⁴⁶V in the f7/2–p3/2–p1/2–f5/2 shell model with a Gaussian force, spin 0

⁴⁶V is modelled as three protons and three neutrons outside an inert ⁴⁰Ca core, in the finite basis of the orbits 0f7/2, 1p3/2, 1p1/2 and 0f5/2 at ε = 0, 2.1, 4 and 6.5 MeV. They interact only through the force v exp(−r₁₂²/b²), for oscillator orbitals of length b, with v = −30, −30, 6 and 6 MeV in triplet-even, singlet-even, triplet-odd and singlet-odd states. Bound E, the lowest of the 3,157 levels with spin I = 0.

Bounds are rounded outwards (lower ones down, upper ones up). Gaps come from the printed numbers, and each set of other percentages is rounded to sum to 100%, counting any unlisted rest.

Some diagonal elements of the interaction V, in MeV:
f7/2–f7/2, J = 0…7: −1.79, −0.94, −0.65, −0.77, −0.28, −0.79, −0.14, −1.94
f7/2–p3/2, J = 2…5: −0.67, −0.93, −0.42, −1.92 (T = 0) and −1.10, −0.08, −0.35, 0.22 (T = 1)
p3/2–p3/2, J = 0…3: −1.77, −1.03, −0.44, −1.75
Between J = 0 pairs in f7/2, p3/2, p1/2, f5/2, V ≈ [−1.79, −0.64, −0.49, −1.93; −0.64, −1.77, −1.41, −0.59; −0.49, −1.41, −0.78, −0.37; −1.93, −0.59, −0.37, −1.23].

Average over all determinants of protons (f7/2)³, neutrons (f7/2)³. Pair counts times means of the unrounded V, isospin 0 then 1, are 5.0625·(−1.278) + 9.9375·(−0.335) for f7/2–f7/2. With Σε = 0, this centroid, taken without regard to spin, is −9.80.

H is the sum over 15 pairs of V + (ε₁ + ε₂)/5, whose lowest eigenvalues, with their (J, T), are at least −3.349 (0, 1), −3.214 (1, 0), −2.432 (3, 0) and −2.195 (2, 1). So E ≥ 15·(−3.349) ≥ −50.24. By Yang's bound one pair state holds at most 6·36/(2·40) = 27/10 pairs, so filling the multiplets gives E ≥ (81/10)·(−3.349) + (69/10)·(−3.214) ≥ −49.31.

Minimizing ⟨H⟩ over two-body density matrices that obey necessary conditions gives a lower bound. Coupled to good angular momentum, the matrix has 195 entries, with ⟨I²⟩ = 0. D, Q and G require ⟨O†O⟩ ≥ 0 for O = aa, a†a† and a†a, and T1 and T2 require ⟨O†O + OO†⟩ ≥ 0 for a†a†a† and a†a†a, in blocks labelled by the rank and isospin of O. Where a row's optimum clearly violates a block not yet imposed, one is named.
conditions | blocks, largest size | E ≥ | gap | violated eigenvalue | time
D | 14, 8 | −42.82 | 341% | G(1, 0): −0.57 | 70 ms
DQ | 28, 8 | −42.82 | 341% | G(1, 0): −0.57 | 0.2 s
DG | 30, 13 | −22.80 | 74% | T2(7/2, 1/2): −0.049 | 0.3 s
DQG | 44, 13 | −22.80 | 74% | T2(7/2, 1/2): −0.049 | 0.4 s
+T1 | 63, 61 | −22.80 | 74% | T2(7/2, 1/2): −0.049 | 4 s
+T2 | 84, 183 | −20.56 | 44% | – | 43 s
From above, diagonalization (121,440 states, 22 s) gives −17.29. So −20.56 ≤ E ≤ −17.29 MeV, with the lower bound from the +T2 row, whose own certificate isn't printed. Gaps to that upper bound are shares of 7.49 MeV, the trial state's gain below the centroid.

In the trial state, the DQG certificate's squares make up its gap of 5.51 MeV (G 82%, D 18%). Of its 16 G blocks, these matter most. Listed, from unrounded values, are the lowest eigenvalue at the DQ optimum, the MeV lost if the block is dropped, its squares' value in the trial state, and the main transitions in its leading square (where that is well determined).
block | eigenvalue | loss | value | transitions
(0, 1) | −0.19 | 5.0 | 1.46 | 38% f7/2→f7/2, 31% f5/2→f5/2, 22% p3/2→p3/2
(1, 0) | −0.57 | 2.5 | 0.14 | –
(1, 1) | −0.44 | 1.9 | 1.07 | 46% f5/2→f7/2, 14% f7/2→f7/2, 11% p3/2→p3/2
(3, 0) | −0.57 | 1.2 | 0.36 | 38% f5/2→f5/2, 22% f7/2→f7/2, 10% f5/2→p1/2
(2, 0) | −0.50 | 0.38 | 0.25 | 40% f5/2→f7/2, 21% f5/2→p3/2, 11% p1/2→p3/2
(5, 0) | −0.45 | 0.24 | 0.22 | 37% f7/2→f7/2, 33% f5/2→f7/2, 24% f5/2→f5/2
(3, 1) | −0.10 | 0.22 | 0.71 | 24% p1/2→f7/2, 19% f5/2→f7/2, 16% p3/2→p3/2
(4, 0) | −0.45 | 0.047 | 0.11 | 61% f5/2→p3/2, 20% f5/2→f7/2, 14% p3/2→f5/2

The orbits' occupations (uncertified), and the number of pairs in the fullest J = 0 isotriplet:
optimum | f7/2 | p3/2 | p1/2 | f5/2 | pairs
DQ | 3.85 | 1.14 | 0.44 | 0.57 | 9.98
DQG | 4.17 | 1.15 | 0.29 | 0.39 | 2.33
+T1 | 4.17 | 1.15 | 0.29 | 0.39 | 2.33
+T2 | 4.50 | 0.92 | 0.24 | 0.34 | 1.80
diagonalization | 4.87 | 0.71 | 0.16 | 0.25 | 1.86

The lowest level of each of these spins, with the same H, has these two lower bounds and upper bound:
I | DQG | +T2 | E ≤
0 | −22.80 | −20.56 | −17.29
1 | −22.80 | −20.86 | −16.68
2 | −22.75 | −20.81 | −16.61
3 | −22.65 | −20.71 | −16.66
4 | −22.52 | −20.55 | −16.50
5 | −22.33 | −20.33 | −16.53
6 | −22.10 | −20.04 | −16.39
These figures can't order I = 1, 2, 3, 4, 5 or 6 against I = 0.